Testing nine moments of two boson modes

The a are boson annihilation operators. Does any state have these means?
  (a) ⟨a₁²⟩ = 1.38, ⟨a₁a₂⟩ = 0.38, ⟨a₁†a₁⟩ = 1.12, ⟨a₂†a₂⟩ = 0.38, ⟨a₁†²a₁²⟩ = 0.32, ⟨a₁†a₁²a₂⟩ = 0.6, ⟨a₂†a₁²a₂⟩ = 0.7, ⟨a₁†a₂†a₁²⟩ = −0.08, ⟨a₁†a₂†a₁a₂⟩ = 0.62
  (b) ⟨a₁²⟩ = −0.02, ⟨a₁a₂⟩ = 0.12, ⟨a₁†a₁⟩ = 0.36, ⟨a₂†a₂⟩ = 0.96, ⟨a₁†²a₁²⟩ = 0.76, ⟨a₁†a₁²a₂⟩ = 0.9, ⟨a₂†a₁²a₂⟩ = 0.1, ⟨a₁†a₂†a₁²⟩ = 0.74, ⟨a₁†a₂†a₁a₂⟩ = 0.16
  (c) ⟨a₁²⟩ = −0.2, ⟨a₁a₂⟩ = 0, ⟨a₁†a₁⟩ = 0.6, ⟨a₂†a₂⟩ = 0.7, ⟨a₁†²a₁²⟩ = 0.1, ⟨a₁†a₁²a₂⟩ = −0.1, ⟨a₂†a₁²a₂⟩ = −0.7, ⟨a₁†a₂†a₁²⟩ = −0.4, ⟨a₁†a₂†a₁a₂⟩ = 0
  (d) ⟨a₁²⟩ = −0.1, ⟨a₁a₂⟩ = 0.58, ⟨a₁†a₁⟩ = 0.3, ⟨a₂†a₂⟩ = 1.54, ⟨a₁†²a₁²⟩ = 0.1, ⟨a₁†a₁²a₂⟩ = 0.5, ⟨a₂†a₁²a₂⟩ = 0.2, ⟨a₁†a₂†a₁²⟩ = 0.3, ⟨a₁†a₂†a₁a₂⟩ = 0.28

(a) For A = x₁·a₁†a₁ + x₂·a₁†a₂† + x₃·a₂†a₁ with real x, every state has ⟨A†A⟩ = xᵀMx ≥ 0. Here Mᵢⱼ is the real part of ⟨Oᵢ†Oⱼ⟩, for the operators O in A. The given means are real, so the adjoint of each operator has the same mean:
  M₁₁ = ⟨a₁†a₁⟩ + ⟨a₁†²a₁²⟩; M₁₂ = ⟨a₁a₂⟩ + ⟨a₁†a₁²a₂⟩; M₁₃ = ⟨a₁†a₂†a₁²⟩
  M₂₂ = 1 + ⟨a₁†a₁⟩ + ⟨a₂†a₂⟩ + ⟨a₁†a₂†a₁a₂⟩; M₂₃ = ⟨a₁²⟩ + ⟨a₂†a₁²a₂⟩
  M₃₃ = ⟨a₁†a₁⟩ + ⟨a₁†a₂†a₁a₂⟩
With the given numbers, M = [[1.44, 0.98, −0.08], [0.98, 3.12, 2.08], [−0.08, 2.08, 1.74]]. No principal 2 × 2 minor is negative. Completing squares,
  50xᵀMx = (1/72)(72x₁ + 49x₂ − 4x₃)² + (1/28116)(1921x₂ + 1562x₃)² − (53719/6248)x₂².

The squared forms are independent, so a negative coefficient makes xᵀMx negative for some x, and no state has these means. For example, A = 3a₂†a₁ − 3a₁†a₂† + 2a₁†a₁ demands 9 − 12⟨a₁a₂⟩ − 18⟨a₁²⟩ + 22⟨a₁†a₁⟩ + 9⟨a₂†a₂⟩ − 18⟨a₂†a₁²a₂⟩ + 18⟨a₁†a₂†a₁a₂⟩ − 12⟨a₁†a₁²a₂⟩ + 12⟨a₁†a₂†a₁²⟩ + 4⟨a₁†²a₁²⟩ ≥ 0, but 9 − 12·0.38 − 18·1.38 + 22·1.12 + 9·0.38 − 18·0.7 + 18·0.62 − 12·0.6 + 12·(−0.08) + 4·0.32 = −0.66.

(b) With the given numbers, M = [[1.12, 1.02, 0.74], [1.02, 2.48, 0.08], [0.74, 0.08, 0.52]]. Completing squares,
  50xᵀMx = (1/26)(37x₁ + 4x₂ + 26x₃)² + (1/2262)(87x₁ + 1178x₂)² − (42638/87)x₂².

No state has these means: A = −2a₂†a₁ − a₁†a₂† + 2a₁†a₁ demands 1 − 4⟨a₁a₂⟩ + 4⟨a₁²⟩ + 9⟨a₁†a₁⟩ + ⟨a₂†a₂⟩ + 4⟨a₂†a₁²a₂⟩ + 5⟨a₁†a₂†a₁a₂⟩ − 4⟨a₁†a₁²a₂⟩ − 8⟨a₁†a₂†a₁²⟩ + 4⟨a₁†²a₁²⟩ ≥ 0, but 1 − 4·0.12 + 4·(−0.02) + 9·0.36 + 0.96 + 4·0.1 + 5·0.16 − 4·0.9 − 8·0.74 + 4·0.76 = −0.64.

(c) With the given numbers, M = [[0.7, −0.1, −0.4], [−0.1, 2.3, −0.9], [−0.4, −0.9, 0.6]]. Completing squares,
  10xᵀMx = (1/6)(−4x₁ − 9x₂ + 6x₃)² + (1/39)(13x₁ − 21x₂)² − (47/26)x₂².

No state has these means: A = 3a₂†a₁ + a₁†a₂† + 2a₁†a₁ demands 1 + 4⟨a₁a₂⟩ + 6⟨a₁²⟩ + 14⟨a₁†a₁⟩ + ⟨a₂†a₂⟩ + 6⟨a₂†a₁²a₂⟩ + 10⟨a₁†a₂†a₁a₂⟩ + 4⟨a₁†a₁²a₂⟩ + 12⟨a₁†a₂†a₁²⟩ + 4⟨a₁†²a₁²⟩ ≥ 0, but 1 + 6·(−0.2) + 14·0.6 + 0.7 + 6·(−0.7) + 4·(−0.1) + 12·(−0.4) + 4·0.1 = −0.1.

(d) With the given numbers, M = [[0.4, 1.08, 0.3], [1.08, 3.12, 0.1], [0.3, 0.1, 0.58]]. Completing squares,
  50xᵀMx = (1/20)(20x₁ + 54x₂ + 15x₃)² + (71/4)(−2x₂ + x₃)² − (304/5)x₂².

No state has these means: A = −a₂†a₁ − a₁†a₂† + 2a₁†a₁ demands 1 − 4⟨a₁a₂⟩ + 2⟨a₁²⟩ + 6⟨a₁†a₁⟩ + ⟨a₂†a₂⟩ + 2⟨a₂†a₁²a₂⟩ + 2⟨a₁†a₂†a₁a₂⟩ − 4⟨a₁†a₁²a₂⟩ − 4⟨a₁†a₂†a₁²⟩ + 4⟨a₁†²a₁²⟩ ≥ 0, but 1 − 4·0.58 + 2·(−0.1) + 6·0.3 + 1.54 + 2·0.2 + 2·0.28 − 4·0.5 − 4·0.3 + 4·0.1 = −0.02.